Raising a lower bound a few operators at a time: one C–C π bond and one C–S σ bond of thiirene, with one electron removed

Thiirene (C₂H₂S, SMILES C1=CS1, with its heavy atoms numbered from the left). Bond lengths in Å: C1–C2 1.28; C2–S 1.84. We keep 4 electrons in 4 atom-centred combinations of RHF/6-31G orbitals, and freeze the other 26. They are 1 = sp(C2→S), 2 = p(S→C2), 3 = px(C1), 4 = px(C2).

Let a_p and b_p remove an up and a down electron from orbital p, and E_pq = a_p†a_q + b_p†b_q. Then H = Σ h_pq E_pq + ½ Σ (pq|rs) (E_pq E_rs − δ_qr E_ps) is defined by these rounded integrals, with h_pq = h_qp and (pq|rs) = (qp|rs) = (rs|pq). Any others are set to zero. That can drop small repulsion integrals, apart from their mean field, which we add to h. With that and the rounding, this H is only a model of the active space. Energies are in millihartree.
h11 = −1720, h22 = −1403, h33 = −1356, h44 = −1588, h12 = −288, h34 = −146
(11|11) = 704, (11|22) = 362, (11|33) = 330, (11|44) = 581, (22|22) = 532, (22|33) = 270, (22|44) = 295, (33|33) = 629, (33|44) = 337, (44|44) = 629
(12|12) = 10, (14|14) = 49, (24|24) = 2, (34|34) = 5
(11|12) = 9, (11|34) = −11, (22|12) = 11, (33|34) = −9, (44|34) = −9
(13|14) = −2, (14|23) = 2, (14|24) = 2

Here we take one electron away, and keep the same orbitals and geometry.

E₀ is the lowest energy of this finite-basis H for N↑ = 2 up and N↓ = 1 down electrons. Write u_p = a_p†a_p and d_p = b_p†b_p for the occupations. ⟨H⟩ is linear in the moments, the expectation values of normal-ordered products, which make up the reduced density matrices (RDMs). As H is real, we can take the state to be real, so that a product and its adjoint have the same moment. Minimizing ⟨H⟩ over all values of the moments that meet a chosen set of necessary conditions is a semidefinite program, and gives a lower bound (the variational 2-RDM method, or bootstrap).

The N-representability conditions that we impose are:
- Sum rules: ⟨(N↑ − 2)X⟩ = ⟨(N↓ − 1)X⟩ = 0, where X is 1, a_p†a_q or b_p†b_q.
- Box bounds: a product of occupations has a moment between 0 and 1, and any other moment is within ±0.5.
- ⟨A†A⟩ ≥ 0 for each single operator A that is a product of one or two creators or annihilators.
- The square O†O has ⟨O†O⟩ ≥ 0 for every real combination O of the operators in a chosen basis, so that their moment matrix ⟨A†B⟩ is positive semidefinite. It has a block for each way of changing N↑ and N↓: a†a (with b†b and 1), a†b, b†a, aa, ba, bb, a†a†, a†b†, b†b†, a, b, a† and b†. Complete blocks give the P (pair), Q (hole pair) and G (particle–hole) conditions.

This H is small enough to diagonalize, so we do that first. To make a trial state, we take the main kets of the exact lowest state, and optimize and round their amplitudes. This trial state, which we don't normalize, gives an upper bound. In its kets, pq creates the singlet pair a_p†b_q† + a_q†b_p†, pp creates a_p†b_p†, and a lone p creates a_p†.
ψ = 50|11 3⟩ + 50|12 3⟩ + 47|12 4⟩ + 37|11 4⟩ + 36|22 4⟩ + 32|22 3⟩ + 3|14 2⟩ − 3|44 3⟩
Its energy is U ≈ −4108.215, and its correlation energy, counted from the determinant of its most occupied natural orbitals, is 19.2. The orbitals hold 1.10, 0.90, 0.56 and 0.45 electrons, each rounded separately. By the gap we mean U minus the lower bound, and by a gain or loss a rise or fall of the lower bound. We also solve with complete blocks beforehand, and use that bound and E₀ to judge our progress and decide when to stop.

We start with an empty basis. The bound is then −4725.

At each step we look for single operators or small groups that would rule out the current minimizer, and shortlist them, mainly by cheap estimates that use ψ. We try each candidate by solving again, and keep the one that raises the bound most per operator. Those that we show or work through are picked afterwards: the winner, and a sample that favours large gains and violations. Choices are made before rounding, and ties or very near ties are broken arbitrarily. Gains, losses and computed bounds follow from the rounded gaps, so a very small gain or loss shows as zero. Moments, matrix entries, weights and other diagnostics are each rounded from unrounded values, so they can disagree in the last digits, or show as zero when small. Numbers are computed in floating point unless they are called proved. Proved bounds are rounded outwards, and the windows between them come from the printed numbers, as do percentages. By the minimizer we mean the optimal moments, taken near their analytic centre if they aren't unique.

In tables, O combines the new operators, and perhaps some already in the basis, so that its square has a negative average at the minimizer.

Steps 1 to 4, showing only what we keep:
step | gap | add | O | ⟨O†O⟩ | in ψ | gain
1 | 617 | d3, b3†b4 | d3 − b3†b4 | −1.0 | <0.01 | 65
2 | 552 | b1, b2 | b1 − b2 | −1.0 | 0.03 | 99
3 | 453 | b1a1, b4a4 | b1a1 + b4a4 | −1.0 | 0.23 | 49
4 | 404 | a1†b1, a4†b4 | a4†b4 − 0.6 a1†b1 | −0.42 | 0.094 | 45

The dual solution is a certificate: it writes ⟨H⟩ as the bound plus nonnegative terms, such as weighted squares. A term's slack is its value in ψ, so the slacks add up to the gap and show where the bound, or ψ, falls short. In a tight certificate, an operator's square can therefore have a large weight only if the operator nearly annihilates ψ. A certificate's split into squares isn't unique, so squares that we quote in different places can come from different splits.

Step 5. The gap is 359. We try 29 candidates, and show 4.
Slack in each block or other part of the certificate, leaving out any that rounds to zero: box bounds 220, single operators 115, a†b 2, ba 13, b 9.
The off-diagonal moments that lower the minimizer's energy most, relative to ψ, are ⟨a1†b2†b1a2⟩ = −0.5 (0.30 in ψ; coefficient 20 in ⟨H⟩, counting every term with this moment), ⟨d2a1†a2⟩ = −0.5 (0.21 in ψ; coefficient 22 in ⟨H⟩) and ⟨u2b1†b2⟩ = −0.5 (0.21 in ψ; coefficient 22 in ⟨H⟩).
Gains from some candidates: b2†a3 and b2†a4 → 17; b2a2 → 12; b4a3 → 2; a3†b2† and a4†b2† → 17.
A larger group can help where its members can't. So when progress is slow, we may also add many of a block's operators at once, and repeatedly drop those that the certificate needs least. Of the groups along the way that are small enough for one step (never over 14) and keep over 15% of the gain that the pruning starts with, we take the one that gains most per operator. Blocks that are hardly violated or lack fewer than four operators are left out. A dash means that the operators added gain too little to be worth pruning, or that pruning left no such group.
block | lowest eigenvalue if complete | missing operators | gain from all | group left by pruning | its gain | per operator
a†a | −2.5 | 31 | 357 | 1, a1†a2, a2†a1, u2, u3, a3†a4, a4†a3, b2†b1, d2 | 275 | 31
a†b | −1.3 | 14 | 250 | a1†b2, a2†b1, a2†b2, a3†b1, a3†b2, a4†b1, a4†b2 | 138 | 20
b†a | −1.3 | 16 | 171 | b1†a1, b1†a2, b1†a3, b1†a4, b2†a1, b2†a2, b2†a3, b2†a4, b3†a3, b3†a4, b4†a3, b4†a4 | 125 | 10
aa | −0.50 | 6 | 51 | a3a1, a4a1, a3a2, a4a2 | 49 | 12
ba | −1.4 | 14 | 246 | b2a1, b1a2, b2a2, b1a3, b2a3, b1a4, b2a4 | 151 | 22
bb | −0.78 | 6 | 15 | – | – | –
a†a† | −0.50 | 6 | 51 | a1†a3†, a1†a4†, a2†a3†, a2†a4† | 49 | 12
a†b† | −1.9 | 16 | 163 | a1†b1†, a1†b2†, a2†b1†, a2†b2† | 62 | 16
b†b† | −0.60 | 6 | 12 | – | – | –
We keep the constant, a1†a2, a2†a1, u2, u3, a3†a4, a4†a3, b2†b1 and d2.

Steps 6 to 8, showing only what we keep:
step | gap | add | O | ⟨O†O⟩ | in ψ | gain
6 | 84.1 | u1 | b3†b4 − 0.7 u1 | −0.34 | 0.28 | 14.9
7 | 69.2 | d1 | d1 − 0.8 a3†a4 + 0.7 a1†a2 − 0.7 a4†a3 | −1.1 | 0.40 | 13.5
8 | 55.7 | b1†b2 | b1†b2 − 0.8 u1 − 0.7 d1 + 0.6 a1†a2 | −0.24 | 0.070 | 15.8

Step 9. The gap is 39.9. We try 22 candidates, and show 8.
Slack by part: box bounds 32.0, single operators 0.1, a†a 2.5, a†b 3.7, ba 1.6.
Terms with most slack, taking at most one from each block: the square of a4†b4 − 0.31 a1†b1 with weight 156 has 3.7; 4.0(0.5 − ⟨a1†b4†b1a3⟩) has 2.0; 4.0(0.5 + ⟨a2†b4†b1a3⟩) has 2.0.
(a) The minimizer has ⟨a2†b1†b4a3⟩ = −0.5 (0.01 in ψ; coefficient 4 in ⟨H⟩), ⟨a1†b1†b4a3⟩ = 0.5 (0.01 in ψ; coefficient −4 in ⟨H⟩), ⟨u1d1⟩ = 0.23, ⟨u2d1⟩ = 0.29, ⟨u3d4⟩ = 0.02 and ⟨d1a1†a2⟩ = 0.25. For O = b4a3 − 0.7 b1a1 + 0.7 b1a2,
⟨O†O⟩ = ⟨u3d4⟩ + 0.49⟨u1d1⟩ + 0.49⟨u2d1⟩ − 1.4⟨a1†b1†b4a3⟩ + 1.4⟨a2†b1†b4a3⟩ − 0.98⟨d1a1†a2⟩ = 0.02 + 0.11 + 0.14 − 0.70 − 0.70 − 0.25 = −1.38, against less than 0.01 in ψ.
Adding b1a2 and b4a3 would constrain ⟨a2†b1†b4a3⟩, ⟨a1†b1†b4a3⟩ and ⟨a2†b1†b4a4⟩, whose box-bound terms have slack 2.0 + 2.0 + 2.0 = 6.0. They gain 5.9, and separately they gain 1.8 and 2.4.
(b) The minimizer has ⟨a2†b4†b1a4⟩ = −0.5 (0.01 in ψ; coefficient 4 in ⟨H⟩), ⟨d1⟩ = 0.53, ⟨d4⟩ = 0.04 and ⟨u4d4⟩ = 0.01. For O = a4†b4 − 0.8 a2†b1,
⟨O†O⟩ = [⟨d4⟩ − ⟨u4d4⟩] + 0.64[⟨d1⟩ − ⟨u2d1⟩] + 1.6⟨a2†b4†b1a4⟩ = 0.03 + 0.15 − 0.80 = −0.62, against 0.17 in ψ.
Adding a2†b1 would constrain ⟨a2†b4†b1a4⟩, whose box-bound term has slack 2.0. It gains 2.3.
(c) The minimizer has ⟨a1†b4†b3a2⟩ = 0.045 (0.00 in ψ; coefficient 0 in ⟨H⟩), ⟨u2b3†b4⟩ = −0.017 (0.000 in ψ; coefficient 0 in ⟨H⟩), ⟨u1⟩ = 0.55, ⟨u2⟩ = 0.45, ⟨d3⟩ = 0.012, ⟨u1u2⟩ = 0, ⟨d3d4⟩ = 0 and ⟨a1†a2⟩ = 0.481. For O = b4†b3 − 0.7 a2†a1 + 0.7 u2,
⟨O†O⟩ = [⟨d3⟩ − ⟨d3d4⟩] + 0.49[⟨u1⟩ − ⟨u1u2⟩] + 0.49⟨u2⟩ − 1.4⟨a1†b4†b3a2⟩ + 1.4⟨u2b3†b4⟩ − 0.98⟨a1†a2⟩ = 0.012 + 0.270 + 0.221 − 0.063 − 0.024 − 0.471 = −0.055, against 0.016 in ψ.
Adding b4†b3 gains 0.6.
Gains from other candidates: a1†b2 and a4†b3 → 5.8; a2†b2 → 2.3; a3†b4 → 1.8; a2a1 and a4a3 → 2.0; b4a3 → 2.4.
We keep b1a2 and b4a3. The new certificate has b1a2 in the square of b4a3 + b4a4 + 0.53 b1a2 − 0.09 b1a1, with weight 3.7, and its cross terms with b1a2 supply all of the coefficient 4 of ⟨a2†b1†b4a4⟩ in ⟨H⟩.

Step 10. The gap is 34.0. We try 22 candidates, and show 11.
Off the diagonal, the energy is lowered most by ⟨a1†b4†b1a4⟩ = −0.09 (−0.01 in ψ; coefficient 98 in ⟨H⟩), ⟨b3†b4⟩ = 0.020 (0.000 in ψ; coefficient −292 in ⟨H⟩), ⟨a1†b1†b4a4⟩ = −0.05 (−0.01 in ψ; coefficient 98 in ⟨H⟩) and ⟨a1†b4†b1a3⟩ = 0.5 (−0.01 in ψ; coefficient −4 in ⟨H⟩).
The minimizer has ⟨a1†b1†b3a4⟩ = 0.5 (0.00 in ψ; coefficient −4 in ⟨H⟩), ⟨u1d1⟩ = 0.23 and ⟨u4d3⟩ = 0.01. For O = b3a4 − 0.8 b1a1,
⟨O†O⟩ = ⟨u4d3⟩ + 0.64⟨u1d1⟩ − 1.6⟨a1†b1†b3a4⟩ = 0.01 + 0.15 − 0.80 = −0.64, against 0.16 in ψ.
Adding b3a4 would constrain ⟨a1†b1†b3a4⟩, whose box-bound term has slack 2.0. It gains 2.1.
Other candidates:
add | O | ⟨O†O⟩ | in ψ | gain
a1†b2, a2†b2 | a4†b4 − 0.8 a1†b2 − 0.7 a2†b2 | −1.5 | 0.01 | 4.2
a1†b2, a4†b3 | a4†b3 − 0.9 a1†b2 | −0.79 | 0.12 | 5.8
a2†b1 | a4†b4 − 0.8 a2†b1 | −0.62 | 0.17 | 2.3
a2†b2 | a4†b4 − 0.8 a2†b2 | −0.59 | 0.21 | 2.3
a2a1, a4a3 | a2a1 − a4a3 | −1.0 | 0 | 2.0
b3a1, b1a4 | b3a1 − 0.8 b1a4 | −0.65 | 0.14 | 1.8
b3a1, b2a4 | b3a1 + 0.8 b2a4 | −0.65 | 0.15 | 1.8
b2a2 | b4a4 + 0.9 b2a2 | −0.78 | 0.11 | 2.6
b4a2, b1a4 | b4a2 + 0.8 b1a4 | −0.64 | 0.15 | 1.7
a1†a2†, a3†a4† | a1†a2† − a3†a4† | −1.0 | 0 | 2.0
We keep a1†b2 and a4†b3. The operator a1†b2 − 0.9 a1†b1 takes an electron from the antibonding combination of p(S→C2) and sp(C2→S), φ2 − 0.9φ1 (where φ_p is orbital p), which holds only 0.014 down electrons. So its square averages to only 0.012 in ψ, against 0.15 for a1†b2 alone. The new certificate has a1†b2 in the square of a1†b2 − 0.64 a1†b1 − 0.13 a4†b3 − 0.13 a4†b4, with weight 16, and its cross terms with a1†b2 supply all of the coefficient 4 of ⟨a1†b3†b2a4⟩ in ⟨H⟩.

Step 11. The gap is 28.23. We try 22 candidates, and show 8.
Terms with most slack: the square of a4†b4 − 0.3 a1†b1 + … with weight 158 has 3.9; 4.0(0.5 − ⟨a1†b4†b1a3⟩) has 2.0.
(a) The minimizer has ⟨a2†b2†b4a4⟩ = −0.5 (−0.01 in ψ; coefficient 4 in ⟨H⟩), ⟨u2d2⟩ = 0.13 and ⟨u4d4⟩ = 0.01. For O = b4a4 + 0.9 b2a2,
⟨O†O⟩ = ⟨u4d4⟩ + 0.81⟨u2d2⟩ + 1.8⟨a2†b2†b4a4⟩ = 0.01 + 0.11 − 0.90 = −0.78, against 0.11 in ψ.
Adding b2a2 would constrain ⟨a2†b2†b4a4⟩, whose box-bound term has slack 2.0. It gains 2.57.
(b) The minimizer has ⟨a1†b1†b3a4⟩ = 0.5 (0.00 in ψ; coefficient −4 in ⟨H⟩), ⟨a1†b2†b3a4⟩ = −0.5 (0.00 in ψ; coefficient 4 in ⟨H⟩), ⟨u1d1⟩ = 0.23, ⟨u1d2⟩ = 0.28, ⟨u4d3⟩ = 0.01 and ⟨u1b1†b2⟩ = 0.25. For O = b3a4 − 0.7 b1a1 + 0.7 b2a1,
⟨O†O⟩ = ⟨u4d3⟩ + 0.49⟨u1d1⟩ + 0.49⟨u1d2⟩ − 1.4⟨a1†b1†b3a4⟩ + 1.4⟨a1†b2†b3a4⟩ − 0.98⟨u1b1†b2⟩ = 0.01 + 0.11 + 0.14 − 0.70 − 0.70 − 0.25 = −1.39, against less than 0.01 in ψ.
Adding b2a1 and b3a4 would constrain ⟨a1†b1†b3a4⟩, ⟨a1†b2†b3a4⟩ and ⟨a1†b2†b4a4⟩, whose box-bound terms have slack 2.0 + 2.0 + 2.0 = 6.0. They gain 6.02, and separately they gain 1.85 and 2.33.
(c) The minimizer has ⟨a2†b4†b2a4⟩ = −0.5 (0.01 in ψ; coefficient 4 in ⟨H⟩), ⟨d2⟩ = 0.42 and ⟨d4⟩ = 0.04. For O = a4†b4 − 0.8 a2†b2,
⟨O†O⟩ = [⟨d4⟩ − ⟨u4d4⟩] + 0.64[⟨d2⟩ − ⟨u2d2⟩] + 1.6⟨a2†b4†b2a4⟩ = 0.03 + 0.19 − 0.80 = −0.58, against 0.21 in ψ.
Adding a2†b2 would constrain ⟨a2†b4†b2a4⟩, whose box-bound term has slack 2.0. It gains 2.50.
Gains from other candidates: a2†b1 → 2.80; a2a1 and a4a3 → 2.00; b3a4 → 2.33; b2b1 and b4b3 → 2.00; a1†a2† and a3†a4† → 2.00.
We keep b2a1 and b3a4. The operator b2a1 − 0.9 b1a1 takes an electron from the antibonding combination of p(S→C2) and sp(C2→S), φ2 − 0.9φ1, which holds only 0.014 down electrons. So its square averages to only 0.014 in ψ, against 0.31 for b2a1 alone. The new certificate has b2a1 in the square of b1a1 − 0.62 b2a1 − 0.33 b1a2 − 0.05 b3a4 + …, with weight 66, and its cross terms with b2a1 supply all of the coefficient 4 of ⟨a1†b2†b3a4⟩ in ⟨H⟩.

Step 12. The gap is 22.21. We try 22 candidates.
Slack by part: box bounds 14.1, a†a 2.0, a†b 3.8, ba 2.3.
Off the diagonal, the energy is lowered most by ⟨a1†b4†b1a4⟩ = −0.09 (−0.01 in ψ; coefficient 98 in ⟨H⟩), ⟨b3†b4⟩ = 0.017 (0.000 in ψ; coefficient −292 in ⟨H⟩) and ⟨a1†b1†b4a4⟩ = −0.05 (−0.01 in ψ; coefficient 98 in ⟨H⟩).
As a check, we then solve for each operator not yet in block a†a, with these gains: a1†a3 → 0.00; a1†a4 → 0.00; a2†a3 → 0.00; a2†a4 → 0.00; a3†a1 → 0.00; a3†a2 → 0.00; a4†a1 → 0.00; a4†a2 → 0.00; u4 → 0.00; b1†b3 → 0.00; b1†b4 → 0.00; b2†b3 → 0.00; b2†b4 → 0.00; b3†b1 → 0.00; b3†b2 → 0.00; b4†b1 → 0.00; b4†b2 → 0.00; b4†b3 → 0.90; d4 → 0.00.
And for each not yet in block a†b: a1†b3 → 0.00; a1†b4 → 0.00; a2†b1 → 2.84; a2†b2 → 2.57; a2†b3 → 0.00; a2†b4 → 0.00; a3†b1 → 0.00; a3†b2 → 0.00; a3†b3 → 0.14; a3†b4 → 1.94; a4†b1 → 0.00; a4†b2 → 0.00.
And for each not yet in block ba: b3a1 → 0.00; b4a1 → 0.00; b2a2 → 2.75; b3a2 → 0.00; b4a2 → 0.00; b1a3 → 0.00; b2a3 → 0.00; b3a3 → 0.21; b1a4 → 0.00; b2a4 → 0.00.
The best of these is also the best of our candidates. We keep a2†b1, which moves an electron from sp(C2→S) to p(S→C2) and flips its spin. The operator a2†b1 + 1.1 a1†b1 puts an electron into the bonding combination of p(S→C2) and sp(C2→S), φ2 + 1.1φ1, which already holds 0.99 up electrons. So its square averages to only 0.010 in ψ, against 0.25 for a2†b1 alone. The new certificate has a2†b1 in the square of a1†b1 − 0.93 a1†b2 + 0.39 a2†b1 − 0.09 a4†b4, with weight 57, and its cross terms with a2†b1 supply all of the coefficient 4 of ⟨a2†b4†b1a4⟩ in ⟨H⟩.

Step 13. The gap is 19.37. We try 22 candidates, and show 9.
Terms with most slack: the square of a4†b4 − 0.24 a1†b1 − 0.07 a1†b2 + … with weight 160 has 3.4; 4.0(0.5 − ⟨a1†b4†b1a3⟩) has 2.0; 4.0(0.5 + ⟨a2†b4†b1a3⟩) has 2.0.
The minimizer has ⟨a2†b4†b1a3⟩ = −0.5 (0.01 in ψ; coefficient 4 in ⟨H⟩), ⟨d1⟩ = 0.53, ⟨d4⟩ = 0.04, ⟨u2d1⟩ = 0.29 and ⟨u3d4⟩ = 0.02. For O = a3†b4 − 0.8 a2†b1,
⟨O†O⟩ = [⟨d4⟩ − ⟨u3d4⟩] + 0.64[⟨d1⟩ − ⟨u2d1⟩] + 1.6⟨a2†b4†b1a3⟩ = 0.02 + 0.15 − 0.80 = −0.63, against 0.18 in ψ.
Adding a3†b4 would constrain ⟨a1†b4†b1a3⟩ and ⟨a2†b4†b1a3⟩, whose box-bound terms have slack 2.0 + 2.0 = 4.0. It gains 3.74.
Other candidates:
add | O | ⟨O†O⟩ | in ψ | gain
a2†a3, b1†b4 | b1†b4 + 0.8 a2†a3 | −0.56 | 0.23 | 1.57
a2†a4, a4†a2, b2†b4 | b2†b4 + 0.6 a2†a4 + 0.6 a4†a2 | −1.0 | 0.17 | 3.47
a2†b2 | a4†b4 − 0.8 a2†b2 | −0.59 | 0.21 | 2.78
a2a1, a4a3 | a2a1 − a4a3 | −1.0 | 0 | 2.00
b4a1, b4a2, b1a3 | b1a3 − 0.9 b4a1 + 0.9 b4a2 | −1.5 | 0.36 | 3.92
b2a2 | b4a4 + 0.9 b2a2 | −0.78 | 0.11 | 2.23
b4a2, b2a4 | b4a2 + 0.8 b2a4 | −0.64 | 0.16 | 1.73
a1†a2†, a3†a4† | a1†a2† − a3†a4† | −1.0 | 0 | 2.00
We keep a3†b4, which moves an electron from px(C2) to px(C1) and flips its spin.

Step 14. The gap is 15.63. We try 22 candidates, and show 8.
Off the diagonal, the energy is lowered most by ⟨a1†b4†b1a4⟩ = −0.09 (−0.01 in ψ; coefficient 98 in ⟨H⟩), ⟨b3†b4⟩ = 0.018 (0.000 in ψ; coefficient −292 in ⟨H⟩), ⟨a1†b1†b4a4⟩ = −0.05 (−0.01 in ψ; coefficient 98 in ⟨H⟩) and ⟨a2†b4†b2a4⟩ = −0.5 (0.01 in ψ; coefficient 4 in ⟨H⟩).
The minimizer has ⟨a2†b4†b2a4⟩ = −0.5 (0.01 in ψ; coefficient 4 in ⟨H⟩), ⟨a2†b2†b4a4⟩ = −0.5 (−0.01 in ψ; coefficient 4 in ⟨H⟩), ⟨u2⟩ = 0.45, ⟨u4⟩ = 0.45, ⟨d4⟩ = 0.04, ⟨u2u4⟩ = 0.21 and ⟨d2d4⟩ = 0. For O = b2†b4 + 0.6 a2†a4 + 0.6 a4†a2,
⟨O†O⟩ = [⟨d4⟩ − ⟨d2d4⟩] + 0.36[⟨u4⟩ − ⟨u2u4⟩] + 0.36[⟨u2⟩ − ⟨u2u4⟩] + 1.2⟨a2†b4†b2a4⟩ + 1.2⟨a2†b2†b4a4⟩ = 0.04 + 0.09 + 0.09 − 0.60 − 0.60 = −0.98, against 0.17 in ψ.
Adding a2†a4, a4†a2 and b2†b4 would constrain ⟨a2†b4†b2a4⟩ and ⟨a2†b2†b4a4⟩, whose box-bound terms have slack 2.0 + 2.0 = 4.0. They gain 3.46, though none of them helps alone.
Other candidates:
add | O | ⟨O†O⟩ | in ψ | gain
a2†a4, a3†a1, b2†b4 | a2†a4 + 0.9 b2†b4 − 0.6 a3†a1 | −1.1 | 0.32 | 2.76
b1†b4, b3†b2 | b1†b4 + 0.7 b3†b2 | −0.45 | 0.23 | 1.48
a2†b2 | a4†b4 − 0.8 a2†b2 | −0.59 | 0.21 | 2.79
a2a1, a4a3 | a2a1 − a4a3 | −1.0 | 0 | 2.00
b2a2 | b4a4 + 0.9 b2a2 | −0.78 | 0.11 | 2.22
b4a2, b2a4 | b4a2 + 0.8 b2a4 | −0.64 | 0.16 | 1.72
a1†a2†, a3†a4† | a1†a2† − a3†a4† | −1.0 | 0 | 2.00
We keep a2†b2, which flips the spin in p(S→C2). The operator a2†b2 − 0.9 a2†b1 takes an electron from the antibonding combination of p(S→C2) and sp(C2→S), φ2 − 0.9φ1, which holds only 0.014 down electrons. So its square averages to only 0.014 in ψ, against 0.31 for a2†b2 alone. The new certificate has a2†b2 in the square of a1†b2 − 0.98 a2†b1 + 0.96 a2†b2 − 0.08 a4†b4 + …, with weight 26, and its cross terms with a2†b2 supply all of the coefficient 4 of ⟨a2†b4†b2a4⟩ in ⟨H⟩.

Step 15. The gap is 12.84. We try 22 candidates, and show 11.
Slack by part: box bounds 6.0, a†a 1.3, a†b 3.5, ba 2.0.
(a) The minimizer has ⟨a1†a2†a4a3⟩ = 0.5 (0.00 in ψ; coefficient −4 in ⟨H⟩), ⟨u1u2⟩ = 0 and ⟨u3u4⟩ = 0.00. For O = a2a1 − a4a3,
⟨O†O⟩ = ⟨u1u2⟩ + ⟨u3u4⟩ − 2⟨a1†a2†a4a3⟩ = 0.00 + 0.00 − 1.00 = −1.00, against 0 in ψ.
Adding a2a1 and a4a3 would constrain ⟨a1†a2†a4a3⟩, whose box-bound term has slack 2.0. They gain 2.00.
(b) The minimizer has ⟨a2†b2†b4a4⟩ = −0.5 (−0.01 in ψ; coefficient 4 in ⟨H⟩), ⟨u2⟩ = 0.45, ⟨u3⟩ = 0.55, ⟨d4⟩ = 0.04, ⟨u1u3⟩ = 0.32, ⟨u2u4⟩ = 0.22, ⟨d2d4⟩ = 0 and ⟨a1†b4†b2a3⟩ = 0.03. For O = a4†a2 + 0.9 b2†b4 − 0.7 a1†a3,
⟨O†O⟩ = [⟨u2⟩ − ⟨u2u4⟩] + 0.81[⟨d4⟩ − ⟨d2d4⟩] + 0.49[⟨u3⟩ − ⟨u1u3⟩] + 1.8⟨a2†b2†b4a4⟩ − 1.4⟨a1†a2†a4a3⟩ − 1.26⟨a1†b4†b2a3⟩ = 0.23 + 0.03 + 0.11 − 0.90 − 0.70 − 0.04 = −1.27, against 0.34 in ψ.
Adding a1†a3, a4†a2 and b2†b4 would constrain ⟨a1†a2†a4a3⟩ and ⟨a2†b2†b4a4⟩, whose box-bound terms have slack 2.0 + 2.0 = 4.0. They gain 3.11, though none of them helps alone.
Gains from other candidates: a1†a3 and a4†a2 → 1.07; a2†a4 and a3†a1 → 1.06; a4†a2 and b2†b4 → 1.63; a4†a2, b2†b4 and b3†b1 → 3.35; a2†b4, a3†b1 and a4†b2 → 2.20; b1†a4, b2†a4 and b4†a2 → 1.71; b2a2 → 1.85; b2b1 and b4b3 → 2.00; a1†a2† and a3†a4† → 2.00.
We keep b2a2, which takes a pair from p(S→C2).

Step 16. The gap is 10.99. We try 22 candidates, and show 10.
Terms with most slack: the square of a4†b4 − 0.31 a1†b1 − 0.09 a3†b4 − 0.03 a1†b2 + … with weight 146 has 3.5; the square of b4a4 + 0.19 b1a1 + 0.06 b3a4 + 0.03 b4a3 + … with weight 218 has 2.1.
Off the diagonal, the energy is lowered most by ⟨a1†b4†b1a4⟩ = −0.09 (−0.01 in ψ; coefficient 98 in ⟨H⟩), ⟨b3†b4⟩ = 0.017 (0.000 in ψ; coefficient −292 in ⟨H⟩), ⟨a1†b1†b4a4⟩ = −0.05 (−0.01 in ψ; coefficient 98 in ⟨H⟩) and ⟨b1†b2†b4b3⟩ = 0.5 (0.00 in ψ; coefficient −4 in ⟨H⟩).
add | O | ⟨O†O⟩ | in ψ | gain
a1†a4, a3†a2, a4†a1 | a3†a2 + 0.9 a1†a4 + 0.4 a4†a1 | −0.66 | 0.22 | 1.79
a2†a4, a3†a1 | a2†a4 − a3†a1 | −0.53 | 0.47 | 1.05
a2†a4, a3†a1, a4†a1 | a3†a1 − 0.9 a2†a4 + 0.4 a4†a1 | −0.64 | 0.26 | 1.88
b2†b3, b4†b1 | b2†b3 + 0.6 b4†b1 | −0.40 | 0.19 | 1.71
b4†b3 | b4†b3 − 0.7 a2†a1 + 0.7 u2 | −0.10 | 0.016 | 0.78
a3†b3 | a3†b3 − a3†b4 + 0.8 a4†b4 + 0.4 a2†b1 | −0.022 | 0.044 | 0.12
a2a1, a4a3 | a2a1 − a4a3 | −1.0 | 0 | 2.00
b4a1, b1a3, b1a4 | b4a1 + 0.9 b1a4 − 0.7 b1a3 | −0.20 | <0.001 | 3.36
b2b1, b4b3 | b2b1 − b4b3 | −1.0 | 0 | 2.00
a1†a2†, a3†a4† | a1†a2† − a3†a4† | −1.0 | 0 | 2.00
We keep b4a1, b1a3 and b1a4. The operator b1a3 − 1.1 b1a4 takes an electron from the antibonding combination of px(C1) and px(C2), φ3 − 1.1φ4, which holds only 0.005 up electrons. So its square averages to only 0.0058 in ψ, against 0.33 for b1a3 alone. The new certificate has b1a3 in the square of b1a4 − 0.78 b1a3 + 0.33 b4a1, with weight 78.

Step 17. The gap is 7.63. We try 22 candidates, and show 8.
Slack by part: box bounds 4.0, a†a 1.4, a†b 0.6, ba 1.6.
(a) The minimizer has ⟨a1†b4†b3a2⟩ = 0.031 (0.000 in ψ; coefficient 0 in ⟨H⟩), ⟨u1d4⟩ = 0.005 and ⟨u2d3⟩ = 0.001. For O = b3a2 − 0.9 b4a1,
⟨O†O⟩ = ⟨u2d3⟩ + 0.81⟨u1d4⟩ − 1.8⟨a1†b4†b3a2⟩ = 0.001 + 0.004 − 0.056 = −0.051, against 0.0005 in ψ.
Adding b3a2 gains 0.38.
(b) The minimizer has ⟨u2b3†b4⟩ = −0.016 (0.000 in ψ; coefficient 0 in ⟨H⟩), ⟨u1⟩ = 0.56, ⟨u2⟩ = 0.44, ⟨d3⟩ = 0.004, ⟨u1u2⟩ = 0, ⟨d3d4⟩ = 0 and ⟨a1†a2⟩ = 0.482. For O = b4†b3 − 0.6 a2†a1 + 0.6 u2,
⟨O†O⟩ = [⟨d3⟩ − ⟨d3d4⟩] + 0.36[⟨u1⟩ − ⟨u1u2⟩] + 0.36⟨u2⟩ − 1.2⟨a1†b4†b3a2⟩ + 1.2⟨u2b3†b4⟩ − 0.72⟨a1†a2⟩ = 0.004 + 0.202 + 0.158 − 0.037 − 0.019 − 0.347 = −0.039, against 0.012 in ψ.
Adding b4†b3 gains 0.42.
Gains from other candidates: a1†a4 and a3†a2 → 1.13; b1†b4 and b3†b2 → 1.69; a2a1 and a4a3 → 2.00; b3a1 → 0.16; b2b1 and b4b3 → 2.00; a1†a2† and a3†a4† → 2.00.
We keep a2a1 and a4a3.

Step 18. The gap is 5.63. We try 22 candidates, and show 8.
Slack by part: box bounds 2.0, a†a 1.4, a†b 0.6, ba 1.6.
Terms with most slack: 4.0(0.5 − ⟨b1†b2†b4b3⟩) has 2.0; the square of b4a4 + 0.15 b1a1 + … with weight 315 has 1.5; the square of u3 + 0.77 a4†a3 − 0.65 d2 − 0.58 u2 + … with weight 143 has 0.6.
(a) The minimizer has ⟨b1†b2†b4b3⟩ = 0.5 (0.00 in ψ; coefficient −4 in ⟨H⟩), ⟨d2⟩ = 0.45, ⟨d3⟩ = 0.00, ⟨d1d3⟩ = 0 and ⟨d2d4⟩ = 0. For O = b1†b3 − 0.7 b4†b2,
⟨O†O⟩ = [⟨d3⟩ − ⟨d1d3⟩] + 0.49[⟨d2⟩ − ⟨d2d4⟩] − 1.4⟨b1†b2†b4b3⟩ = 0.00 + 0.22 − 0.70 = −0.48, against 0.22 in ψ.
Adding b1†b3 and b4†b2 gains 1.82, though neither helps alone.
(b) The minimizer has ⟨d1⟩ = 0.54, ⟨d1d4⟩ = 0 and ⟨d2d3⟩ = 0. For O = b2†b3 + 0.6 b4†b1,
⟨O†O⟩ = [⟨d3⟩ − ⟨d2d3⟩] + 0.36[⟨d1⟩ − ⟨d1d4⟩] − 1.2⟨b1†b2†b4b3⟩ = 0.00 + 0.19 − 0.60 = −0.41, against 0.19 in ψ.
Adding b2†b3 and b4†b1 gains 1.81, though neither helps alone.
Gains from other candidates: b1†b3, b4†b1 and b4†b2 → 1.97; b2†b4 and b3†b1 → 1.66; b4†b3 → 0.42; a1†b3, a2†b4 and a4†b2 → 0.54; b2b1 and b4b3 → 2.00; b1†b2† and b3†b4† → 1.46.
We keep b2b1 and b4b3.

If a square averages to −v at the minimizer, forcing it up to zero should raise the bound by about kv²/2, where k is its stiffness. A new operator often gains more than that, since it allows other squares too. One extra solve gives the stiffness of every square: 1/k = gᵀ(∇²Φ)⁻¹g, where g is the gradient of that average with respect to the independent moments, and Φ = −μ Σ log det is the interior-point solver's barrier, summed over the blocks and scalar inequalities, at the central path's point with μ = gap/200. These estimates can be a poor guide, so we leave them out at steps where box bounds account for much of the gap, and out of a step's table, or its set of worked examples, if that has an estimate far above the gap.

Step 19. The gap is 3.63. We try 22 candidates, and show 7.
Slack by part: a†a 1.37, a†b 0.60, aa 0.05, ba 1.61.
Terms with most slack: the square of b4a4 + 0.15 b1a1 + … with weight 315 has 1.5; the square of u3 + 0.77 a4†a3 − 0.65 d2 − 0.58 u2 + … with weight 143 has 0.6; the square of a4†b4 + 0.76 a3†b4 − 0.21 a1†b1 − 0.04 a4†b3 + … with weight 111 has 0.6.
Off the diagonal, the energy is lowered most by ⟨a1†b1†b4a4⟩ = −0.043 (−0.010 in ψ; coefficient 98 in ⟨H⟩), ⟨a1†b4†b1a4⟩ = −0.028 (−0.009 in ψ; coefficient 98 in ⟨H⟩) and ⟨b3†b4⟩ = 0.006 (0.000 in ψ; coefficient −292 in ⟨H⟩).
add | lowest eigenvector of the enlarged matrix | eigenvalue −v | eigenvector's square in ψ | k | kv²/2 | gain
a3†a2, a4†a2, b1†b4 | 0.7 b1†b4 + 0.6 a4†a2 + 0.5 a3†a2 | −0.028 | 0.0014 | 1100 | 0.43 | 0.36
b4†b3 | 0.7 b4†b3 − 0.4 a2†a1 + 0.4 u2 − 0.3 u1 + … | −0.036 | 0.0014 | 300 | 0.19 | 0.42
a3†b3 | 0.7 a3†b4 − 0.6 a3†b3 − 0.3 a4†b3 + 0.2 a2†b1 + … | −0.0033 | 0.0016 | 1.4 | <0.01 | 0.08
b1†a1, b1†a2, b4†a3 | 0.8 b1†a2 − 0.6 b1†a1 + 0.09 b4†a3 | −0.0060 | 0.0035 | 16000 | 0.29 | 0.25
b3a2 | 0.7 b3a2 − 0.7 b4a1 − 0.06 b1a3 + … | −0.029 | 0.0009 | 19 | 0.01 | 0.38
b2a4 | 0.8 b4a1 + 0.5 b1a4 − 0.4 b2a4 + 0.03 b1a3 | −0.0019 | 0.0018 | 9400 | 0.02 | 0.07
a1†b1†, a2†b1†, a4†b4† | 0.8 a1†b1† + 0.6 a2†b1† + 0.1 a4†b4† | −0.0086 | 0.0052 | 18000 | 0.67 | 0.90
We keep b4†b3, which moves an electron from px(C1) to px(C2).

Step 20. The gap is 3.21. We try 22 candidates, and show 9.
add | eigenvector | −v | in ψ | k | kv²/2 | gain
a3†a2, a4†a1, b2†b4 | 0.7 b2†b4 + 0.5 a3†a2 + 0.5 a4†a1 | −0.025 | 0.0013 | 1100 | 0.34 | 0.34
a3†a2, a4†a2, b1†b4 | 0.7 b1†b4 + 0.5 a4†a2 + 0.5 a3†a2 | −0.026 | 0.0015 | 1200 | 0.41 | 0.39
a1†b4, a3†b2, a4†b2 | 0.7 a1†b4 − 0.6 a4†b2 − 0.5 a3†b2 | −0.031 | 0.0006 | 1200 | 0.58 | 0.85
a3†b2, a4†b2 | 0.7 a4†b2 + 0.7 a3†b2 | −0.0018 | 0.00084 | 62000 | 0.10 | 0.10
a3†b3 | 0.6 a3†b4 − 0.6 a3†b3 − 0.4 a4†b3 + 0.3 a2†b1 + … | −0.0028 | 0.00047 | 0.85 | <0.01 | 0.19
b1†a1, b1†a2, b4†a3 | 0.8 b1†a2 − 0.6 b1†a1 + 0.08 b4†a3 | −0.0050 | 0.0031 | 14000 | 0.18 | 0.17
b4a2 | 0.7 b4a2 − 0.6 b4a1 − 0.3 b1a3 + 0.2 b1a4 | −0.010 | 0.0026 | 1400 | 0.07 | 0.43
b2a4 | 0.8 b4a1 − 0.5 b2a4 + 0.4 b1a3 + 0.04 b1a4 | −0.0019 | 0.0011 | 4500 | 0.01 | 0.02
a1†b1†, a2†b1†, a4†b4† | 0.8 a1†b1† + 0.6 a2†b1† + 0.1 a4†b4† | −0.0076 | 0.0048 | 17000 | 0.49 | 0.74
We keep b4a2, which takes a pair from p(S→C2) and px(C2). The new certificate has b4a2 in the square of b4a1 − 0.66 b4a2 + 0.11 b1a4 + 0.03 b1a3, with weight 139.

Step 21. The gap is 2.784. We try 22 candidates, and show 8.
add | eigenvector | −v | in ψ | k | kv²/2 | gain
a3†a2, a4†a1, b2†b4 | 0.6 b2†b4 + 0.6 a3†a2 + 0.5 a4†a1 | −0.031 | 0.0011 | 1400 | 0.67 | 0.728
a3†a2, a4†a2, b2†b4 | 0.7 b2†b4 + 0.5 a4†a2 + 0.5 a3†a2 | −0.019 | 0.0025 | 1900 | 0.34 | 0.372
a1†b4, a3†b2, a4†b2 | 0.7 a1†b4 − 0.5 a4†b2 − 0.5 a3†b2 | −0.033 | 0.0003 | 950 | 0.52 | 0.752
a2†b4, a3†b2, a4†b1 | 0.7 a2†b4 − 0.5 a3†b2 − 0.5 a4†b1 | −0.031 | 0.0008 | 1200 | 0.58 | 0.804
a2†b4, a4†b1 | a2†b4 − 0.1 a4†b1 | −0.0021 | 0.0036 | 54000 | 0.12 | 0.199
b3a3 | 0.7 b3a3 − 0.7 b3a4 − 0.1 b2a2 + 0.09 b1a1 + … | −0.0033 | 0.0018 | 2.2 | <0.001 | 0.164
b4b1, b4b2 | 0.7 b4b1 + 0.7 b4b2 | −0.0029 | 0 | 72000 | 0.30 | 0.384
a1†b1†, a2†b1†, a4†b4† | 0.8 a1†b1† + 0.6 a2†b1† + 0.1 a4†b4† | −0.0047 | 0.0045 | 36000 | 0.40 | 0.638
We keep a2†b4, a3†b2 and a4†b1. To see why a3†b2 and a4†b1 go together, note that a3†b2|12 4⟩ = −a4†b1|11 3⟩. These kets have amplitudes 47 and 50 in ψ, so they cancel in a3†b2 + 0.94 a4†b1. Its square averages to 0.0079 in ψ, against 0.23 for a3†b2 alone. The new certificate has a4†b1 in the square of a2†b4 − 0.34 a4†b1 − 0.32 a3†b2, with weight 81.

With 42 operators added, the bound is −4110.195 and the gap is 1.980. We stop here to keep the program small.

To judge what completing one block would gain, we can add up kv²/2 over the negative eigenvectors that it would have at the last minimizer:
block | lowest eigenvalue | Σ kv²/2 | gain
a†a | −0.014 | <0.001 | 1.441
a†b | −0.010 | <0.001 | 1.424
b†a | −0.010 | <0.001 | 0.890
aa | −0.00090 | 0.007 | 0.012
ba | −0.012 | <0.001 | 1.317
bb | −0.0028 | 0.24 | 0.306
a†a† | −0.00090 | 0.007 | 0.012
a†b† | −0.0091 | <0.001 | 1.042
b†b† | 0.0071 | 0 | 0.000
Completing every block, which gives all of P, Q and G, would leave a gap of 0.216. Adding the T1 and T2 conditions as well, ⟨O†O + OO†⟩ ≥ 0 for every cubic O, would leave 0.075.

To see which of the first 18 choices still matter, we take each out of the final basis in turn:
operators | gain when added | loss if removed now
d3, b3†b4 | 65 | 5.39
b1, b2 | 99 | 0.000
b1a1, b4a4 | 49 | 55.2
a1†b1, a4†b4 | 45 | 8.10
1, a1†a2, a2†a1, u2, u3, a3†a4, a4†a3, b2†b1, d2 | 275 | 149.8
u1 | 14.9 | 0.386
d1 | 13.5 | 0.964
b1†b2 | 15.8 | 5.15
b1a2, b4a3 | 5.9 | 4.77
a1†b2, a4†b3 | 5.8 | 6.07
b2a1, b3a4 | 6.02 | 6.01
a2†b1 | 2.84 | 1.14
a3†b4 | 3.74 | 0.128
a2†b2 | 2.79 | 2.09
b2a2 | 1.85 | 2.57
b4a1, b1a3, b1a4 | 3.36 | 2.79
a2a1, a4a3 | 2.00 | 2.00
b2b1, b4b3 | 2.00 | 2.00

The sum-of-squares certificate for the conditions that we chose, rounded to rational numbers and verified in exact arithmetic, proves E₀ ≥ −4110.196. These are some of its main squares:
weight | operator | slack
570 | d3 + 0.33 u3 + 0.32 d2 + 0.3 d1 + … | 0.38
400 | u1 − 0.37 a1†a2 + 0.35 a2†a1 − 0.65 + … | 0.38
207 | u2 + 0.79 d2 + 0.58 a1†a2 − 0.74 + … | 0.24
154 | u3 − 0.55 a3†a4 + 0.43 a4†a3 − 0.44 + … | 0.10
117 | b2a1 − 0.51 b2a2 − 0.51 b1a2 − 0.18 b1a1 + … | 0.003
93 | b1†b2 − 0.9 d1 + 0.74 d2 − 0.71 b2†b1 + … | 0.04
Note that a3†a4|12 4⟩ = u3|12 3⟩. These kets have amplitudes 47 and 50 in ψ, so they cancel in a3†a4 − 0.94 u3. Its square averages to 0.010 in ψ, against 0.44 for a3†a4 alone.

With the trial state, we have proved −4110.196 ≤ E₀ ≤ −4108.215, a window of 1.981, or 10% of ψ's correlation energy. Our earlier diagonalization gave E₀ ≈ −4108.290, so the lower bound is off by 1.906 and the upper by 0.075.